Bottom of the lowest band, from local energies, in a body-centred cubic lattice with space group I2₁3

A particle in the infinite continuum has H = −∇² + V, where

V = 2 C₁
C₁ = sin(3x + y) + sin(3x − y) + cyclic

Lengths are in units of a/2π and energies of (2πħ/a)²/2m, for a cube of side a. Reciprocal vectors G = (h, j, l) have integer entries with h + j + l even, and |G|² = h² + j² + l². Bound the least energy E₀, which is measured from V's mean. “+ cyclic” adds the two images, under x → y → z → x, of all the terms before it in its sum.

Bounds are rounded outwards (lower ones down, upper ones up). Percentages come from the printed numbers.

Term by term V ≥ −(2×6) = −12, and subdividing the cell proves V ≥ v = −10.6. To improve on E₀ ≥ −10.6, write H = (∇ + ∇S)†·(∇ + ∇S) + ε, with S real and periodic. Here ε = V + ∇²S − |∇S|² is the local energy of exp(−S). The first term is nonnegative and annihilates exp(−S), so min ε ≤ E₀ ≤ max ε (Barta).

Build S from C₁. Each symmetrized wave C below has −∇²C = tC, so its coefficient in ∇Cᵢ·∇Cⱼ is that in CᵢCⱼ times (tᵢ + tⱼ − t)/2.

wave | t | size at most
C₁ | 10 | 6
C₂ = cos 2x + cos 2y + cos 2z | 4 | 3
C₃ = sin 3x sin 2y cos z + cyclic | 14 | 3
C₄ = sin 4x cos y sin 3z + cyclic | 26 | 3
C₅ = cos 6x + cos 6y + cos 6z | 36 | 3
C₆ = cos(6x + 2y) + cos(6x − 2y) + cyclic | 40 | 6

C₁² = 3 + C₂ + 4 C₃ + 4 C₄ − C₅ − (1/2) C₆, so |∇C₁|² = 30 + 8 C₂ + 12 C₃ − 12 C₄ + 8 C₅ + 5 C₆

For S = s₁C₁, ε has mean −30 s₁², and its terms include C₁ times 2 − 10 s₁.

The coefficient 0.2 would make ∇²S cancel V. Tuned for a term-by-term estimate, S = 0.17 C₁ gives
ε = −0.867 + 0.3 C₁ − 0.2312 C₂ − 0.3468 C₃ + 0.3468 C₄ − 0.2312 C₅ − 0.1445 C₆.
The waves add up to at most 6.135 in size, so E₀ ≥ −7.01.

Tuned for the true minimum, S = 0.15 C₁ gives
ε = −0.675 + 0.5 C₁ − 0.18 C₂ − 0.27 C₃ + 0.27 C₄ − 0.18 C₅ − 0.1125 C₆.
Subdivision proves −3.13 ≤ ε ≤ 2.7 everywhere.

Since min ε is concave in S, it can be maximized numerically, and then proved by subdivision. The listed waves join S in order of their terms' sizes in the last ε above. The shortfall is measured from the upper end of −1.257 ≤ E₀ ≤ −1.256, which Ritz's method and a Schur complement give in 501 fully symmetric functions (the ground state is positive, so it has that symmetry).

waves in S | rounded coefficient of C₁ | E₀ ≥ | relative shortfall | time
C₁ | 0.15 | −3.13 | 149% | 81 ms
+ C₃, C₄ | 0.15 | −3.11 | 148% (little gain) | 0.3 s
+ C₂, C₅, C₆ | 0.19 | −1.83 | 46% | 0.8 s

The dual of the first row minimizes the energy over densities subject only to the uncertainty relation ⟨−∇²⟩ ≥ 25 ⟨C₁⟩²/⟨30 + 8 C₂ + 12 C₃ − 12 C₄ + 8 C₅ + 5 C₆⟩. These means are uncertified:

mean of | relaxed density | ground state
C₁ | −2.5 | −1.3
−∇² | 2.0 | 1.4

Second-order perturbation theory gives −2²×3/10 ≈ −1.200, which is provably too high, by about 4.5% of |E₀|.